An electron around a charged core in a spherical shell: local-energy bounds

In effective atomic units, H = −½∇² − 1/r acts in the 3D continuum region 3 < r < 6, with ψ = 0 on both walls. Bound E, the lowest level with ℓ = 0, from both sides. Levels are counted within that sector.

Bounds, including intermediate ones, are rounded outwards (lower ones down, upper ones up). Gaps and shortfalls come from the printed numbers.

Since −1/r ≥ −1/3, and the lowest level without it is at least 0.5483, E ≥ 0.2149. Removing the walls at r = 3 and 6 lowers every level, to the Coulomb level n = 1, so E ≥ −1²/(2·1²) = −0.5000. A share 0.95 of the kinetic energy holds −1/r above its level n = 1, −0.5/0.95. The other 0.05 sees the empty cavity, whose lowest level exceeds 0.5483, so E ≥ 0.05·0.5483 − 0.5/0.95 ≥ −0.4990.

Put r = 3 + 3x and write the radial function as f(x)/r. On 0 < x < 1,
  Hf = [−(1 + x)f″ − 6f]/(18 + 18x).
The boundary conditions are f(0) = 0 and f(1) = 0. If f > 0 inside, E lies between the extremes of the local energy e = Hf/f (Barta). For e to stay finite, f needs f″(0) = 0 and f″(1) = 0.

Degree 4 allows:
  f = x(1 − x)(1 + x − x²) = x − 2x³ + x⁴,
  f′ = 1 − 6x² + 4x³,
  f″ = −12x + 12x²,
  (18 + 18x)·Hf = 6x − 6x⁴,
  e = (1 + x + x²)/(3 + 6x − 3x³).
Expand both polynomials in x^j(1 − x)^(3 − j):
j | numerator | denominator | ratio
0 | 1 | 3 | 0.333
1 | 4 | 15 | 0.267
2 | 6 | 21 | 0.286
3 | 3 | 6 | 0.500
The denominators are positive, so f has no other zero and e is a weighted mean of the ratios. Rows 1 and 3, rounded outwards, prove 0.266 ≤ E ≤ 0.500.

Degree 9 does better:
  f = x(1 − x)(717 + 717x − 693x² − 335x³ + 280x⁴ + 12x⁵ − 36x⁶ + 6x⁷) = 717x − 1410x³ + 358x⁴ + 615x⁵ − 268x⁶ − 48x⁷ + 42x⁸ − 6x⁹,
  f′ = 717 − 4230x² + 1432x³ + 3075x⁴ − 1608x⁵ − 336x⁶ + 336x⁷ − 54x⁸,
  f″ = −8460x + 4296x² + 12300x³ − 8040x⁴ − 2016x⁵ + 2352x⁶ − 432x⁷,
  (18 + 18x)·Hf = 4158x + 4164x² − 8136x³ − 6408x⁴ + 6366x⁵ + 1272x⁶ − 1632x⁷ + 180x⁸ + 36x⁹,
  e = (693 + 1387x + 31x² − 1037x³ + 24x⁴ + 236x⁵ − 36x⁶ − 6x⁷)/(2151 + 4302x + 72x² − 3084x³ − 165x⁴ + 876x⁵ − 72x⁶ − 90x⁷ + 18x⁸).
Expand both polynomials in x^j(1 − x)^(8 − j):
j | numerator | denominator | ratio
0 | 693 | 2151 | 0.322176
1 | 6931 | 21510 | 0.322222
2 | 29144 | 90414 | 0.322339
3 | 67084 | 208146 | 0.322293
4 | 92359 | 286635 | 0.322218
5 | 77935 | 241842 | 0.322256
6 | 39442 | 122376 | 0.322302
7 | 10980 | 34068 | 0.322297
8 | 1292 | 4008 | 0.322355
Rows 0 and 8, rounded outwards, prove 0.322175 ≤ E ≤ 0.322356.

The next level in the sector is Δ ≈ 1.64 higher. Polynomials fitted to flatten e about a numerical solution's energy, checked exactly, give:
degree | lower | upper | gap/Δ | seconds
6 | 0.316 | 0.329 | 0.0079 | 0.008
8 | 0.32221 | 0.32234 | 7.9e-5 | 0.01
10 | 0.3222727 | 0.3222741 | 8.5e-7 | 0.02

At E ≈ 0.3223 the eigenfunction's series begins x − 1.97x³ + 0.5x⁴ + 0.861x⁵, and f/717 begins x − 1.97x³ + 0.499x⁴ + 0.858x⁵. The printed f of degree 9 has ⟨r⟩ ≈ 4.482, against 4.482 for the eigenfunction (both uncertified). Its bounds are 1.1e-4 Δ apart, while its mean energy agrees with E to 1e-8 Δ. The comparison bounds fall short of the best upper bound by 0.065 Δ (potential's minimum), 0.50 Δ (free atom) and 0.50 Δ (shared kinetic energy).

The sector's lowest level of H + gr² is concave in g, with slope ⟨r²⟩. Local-energy bounds put it above 0.342639 at g = 0.001, above 0.301878 at g = −0.001 and below 0.322274 at g = 0. The two chords give 20.365 ≤ ⟨r²⟩ ≤ 20.396.